Barta's bound for the XY model on an 11-site fragment of the triangular lattice

For 11 spins 1/2, H = Σ (−SᵢˣSⱼˣ − SᵢʸSⱼʸ) over 16 bonds: 1–2, 1–4, 1–5, 2–5, 3–4, 3–6, 4–5, 4–6, 6–7, 6–8, 7–8, 8–9, 8–10, 9–10, 9–11, 10–11. Bound the lowest energy E with total Sᶻ = 1/2, and the step from E to the lowest energy with Sᶻ = 3/2.

Bounds are rounded outwards (lower ones down, upper ones up) unless marked “about”, and the stars' minima are rounded down. Errors and the step's range come from the printed bounds.

Every exchange element is −1/2, though the graph has odd loops, so E ≥ min Hψ/ψ for any ψ > 0 on the 462 configurations with 5 spins down. If a counts antiparallel bonds, ψ = 1 has Hψ/ψ = −0.5a. As a is at most 12 and averages 16×2×5×6/(11×10) = 96/11, −6 ≤ E ≤ −4.363.

Take ψ = tᵃ with t = 1.14. Exchanging an antiparallel bond's spins adds −½t^(the change in a) to the diagonal energy. The worst configuration at each a:
a | configurations | down spins of the worst | Hψ/ψ
12 | 8 | {2,4,6,8,11} | −½(2 + 8t⁻¹ + 2t⁻²) ≥ −5.279
11 | 56 | {2,4,6,8,9} | −½(2t + 4 + 4t⁻¹ + t⁻²) ≥ −5.280
10 | 122 | {1,4,6,8,9} | −½(4t + 6) ≥ −5.280
9 | 96 | {2,3,6,8,9} | −½(2t² + 4t + 3) ≥ −5.080
8 | 71 | {2,3,6,7,11} | −½(4t² + 4t) ≥ −4.880
7 | 56 | {2,6,7,8,9} | −½(t⁴ + t³ + t² + 3t + 1) ≥ −4.446
6 | 26 | {2,3,6,7,8} | −½(t⁴ + 2t³ + t² + 2t) ≥ −4.116
5 | 16 | {1,3,4,6,7} | −½(t⁴ + t³ + t² + t + 1) ≥ −3.306
4 | 9 | {3,4,6,7,8} | −½(4t³) ≥ −2.964
2 | 2 | {1…5} | −½(t⁴ + t²) ≥ −1.495
So E ≥ −5.280. Raising t worsens the row a = 10, and lowering it a = 11. Numerically, those values of a hold 38% and 29% of the true state's weight.

For comparison, a star of d bonds with Sᶻ = m has its lowest level at −Δ/4 − ½√((d+1)²/4 + (Δ² − 1)m²) if |m| ≤ (d − 1)/2, where Δ = 0 is the zz coupling. Its polarized states, at Δd/4, lie higher. H is half the sum of the stars of 2, 3 and 4 bonds around every site, with the minima −½√(1.5² − 1×0.5²), −4/4 and −½√(2.5² − 1×0.5²), so E ≥ ½(−4×0.708 − 4×1 − 3×1.225) = −5.2535.

The eigenvector certifies −4.81260 ≤ E ≤ −4.81259. Barta's and Rayleigh's bounds, each optimized, with parameters counted after symmetry and errors relative to that upper end:
  tᵃ (1 parameter): −5.280 (9.7%) and −4.703 (2.3%)
  a factor per bond and site (10 parameters): −5.061 (5.2%) and −4.747 (1.4%)
  + pairs at distance 2 (16 parameters): −4.884 (1.5%) and −4.8047 (0.16%)
  + all pairs (20 parameters): −4.836 (0.49%) and −4.81237 (0.0046%)
Rayleigh's best t is about 1.265, and at its unrounded value Barta's bound is about −5.7.

With 4 spins down, such functions give [−4.54, −4.5129]. So by them alone the step lies between −4.54 + 4.81237 = 0.27237 and −4.5129 + 4.836 = 0.3231. That sector's eigenvector certifies [−4.51330, −4.51329], and the two eigenvectors narrow the difference to [0.29929, 0.29931].